Eight spin-½ electrons on Haldane's sphere at 2l = 12 with softened Coulomb repulsion, total spin 3

N = 8 spin-½ electrons share the 13 orbitals of one Landau level on a sphere, a finite shell with l = 6. That is the value 2l = 2 N − 4 of the Haldane–Rezayi ν = 1/2 state. With n_m the number of pairs of angular momentum 2l − m (spin triplets for odd m, singlets otherwise), and Haldane's pseudopotentials V_m as coefficients,
H = 0.3918 n₀ + 0.3297 n₁ + 0.2905 n₂ + 0.2638 n₃ + 0.2448 n₄ + 0.2308 n₅ + 0.2203 n₆ + 0.2122 n₇ + 0.2061 n₈ + 0.2016 n₉ + 0.1984 n₁₀ + 0.1964 n₁₁ + 0.1953 n₁₂.
These are the rounded values for 1/√(r² + 4) (in units of e²/εℓ) in the n = 0 Landau level, with r the chord in magnetic lengths ℓ and radius √6. There is no neutralizing background. Bound the lowest energy E with total spin S = 3.

Bounds are rounded outwards (lower ones down, upper ones up), and the certificate's constant down. Gaps come from the printed numbers.

The 13 numbers n_m ≥ 0 sum to 28, of which S(S + 1)/2 + 3N(N − 2)/8 = 24 are triplets. Spread evenly over the pair states they give 7.416, the mean energy of all 21,021 states with S = S_z = 3. The best S = 3 vector in 1,088 occupation states (0.2 s) gives E ≤ 7.115. Gaps to the upper bound are given as shares of the 0.301 gained below that mean.

Minimizing ⟨H⟩ over mean n_m, under conditions that every state obeys, bounds E from below. The rank-k density multipole has the square G_k = 8 + 2 Σ R_k(m) n_m ≥ 0, where the 6j symbol in R_k(m) = 13(−1)^m{6 6 12−m; 6 6 k} makes it a polynomial in x = (12 − m)(13 − m)/84 − 1: R₁ = x, R₂ = (84 x² + x − 28)/55. The spin density gives G′_k = 24 + 2 (Σ_triplet − 3 Σ_singlet) R_k n_m ≥ 0.
With G₁ alone, the minimum 6.891 has n₃ = 192/17, n₄ = 4 and n₅ = 216/17, where R₁ ≈ 0.071, −0.143, −0.333 and G₁ = 0.
With G₁ and G₂ alone, the minimum 7.044 has n₂ = 128/33, n₃ = 578/33, n₁₁ = 214/33 and n₁₂ = 4/33, where R₂ ≈ −0.357, −0.500, 0.929, 1.000 and G₁ = G₂ = 0.
With G₁, …, G₃ alone, the minimum 7.079 has n₁ ≈ 2.17, n₂ = 4, n₃ ≈ 12.05, n₇ ≈ 4.92 and n₉ ≈ 4.87, where R₃ ≈ −0.393, −0.429, −0.143, 0.325, −0.269 and G₁ = G₂ = G₃ = 0.
Each row gives the bound, and the multipole that its minimum violates most (relative to its constant term), both from unrounded n_m.
conditions | E ≥ | gap | worst multipole | time
G_k, k ≤ 1 | 6.891 | 74% | G₂ = −16 | <1 ms
G_k, k ≤ 2 | 7.044 | 24% | G₃ = −12 | 1 ms
G_k, k ≤ 3 | 7.079 | 12% | all ≥ 0 | 2 ms
all G_k, G′_k | 7.079 | 12% | all ≥ 0 | 10 ms
Onsager's choice, subtracting the potential's own multipole expansion, gives 7.062 (gap 18%).

A rounded certificate for the full linear program subtracts
0.0517 G₁ + 0.0158 G₂ + 0.0032 G₃ + 0.0006 (triplets − 24)
from H, leaving the constant −0.55120 and pair energies ≥ 0.27247. So E ≥ 28·0.27247 − 0.55120 ≥ 7.077. The best trial state's excess of 0.038 over that sits, by unrounded values, in G₃ (39%), G₂ (37%), G₁ (7%) and n₅ (7%), with the other 10% in smaller terms. The unrounded certificate, which isn't printed, proves the stronger 7.079.

For cubic O, O†O + OO† has no three-body part, so it constrains the n_m too. Its positivity for O = a†a†a† (T1: 30 blocks up to 4×4, 50 ms) leaves the bound as it is. Adding O = a†a†a (T2: 36 blocks up to 13×13, 0.1 s) gives 7.096 (gap 6.3%). In all, 7.096 ≤ E ≤ 7.115, with the lower bound from the run with T2, whose own certificate isn't printed.

The mean n_m for m ≤ 9 at each optimum, and the structure factor from all the unrounded n_m (uncertified):
m | x | spread evenly | linear program | + T1, T2 | best trial
0 | 0.86 | 1.10 | 0 | 0.00 | 0.02
1 | 0.57 | 7.08 | 2.17 | 3.75 | 4.96
2 | 0.31 | 0.92 | 4.00 | 2.63 | 1.20
3 | 0.07 | 5.85 | 12.05 | 8.87 | 8.08
4 | −0.14 | 0.75 | 0 | 0.67 | 0.79
5 | −0.33 | 4.62 | 0 | 4.40 | 5.00
6 | −0.50 | 0.57 | 0 | 0.09 | 0.72
7 | −0.64 | 3.38 | 4.92 | 3.24 | 3.06
8 | −0.76 | 0.40 | 0 | 0.19 | 0.69
9 | −0.86 | 2.15 | 4.87 | 2.50 | 2.00
G_k/8 for k = 1, …, 12, linear program: 0, 0, 0, 1.15, 2.58, 0.46, 0.09, 0.18, 0.77, 1.00, 0.05, 0.41.
+ T1, T2: 0.00, 0.05, 0.29, 1.30, 1.18, 0.74, 0.49, 0.40, 0.51, 0.52, 0.55, 0.48.
Best trial: 0.01, 0.11, 0.56, 1.01, 0.85, 0.61, 0.47, 0.41, 0.45, 0.54, 0.63, 0.67.

The same conditions, spin by spin:
S | E ≥ | E ≤
0 | 7.093 | 7.115
1 | 7.093 | 7.114
2 | 7.094 | 7.113
3 | 7.096 | 7.115
4 | 7.102 | 7.113
No spin is excluded for the ground state. A Zeeman term −B S_z forces S = 4 when B > 0.017.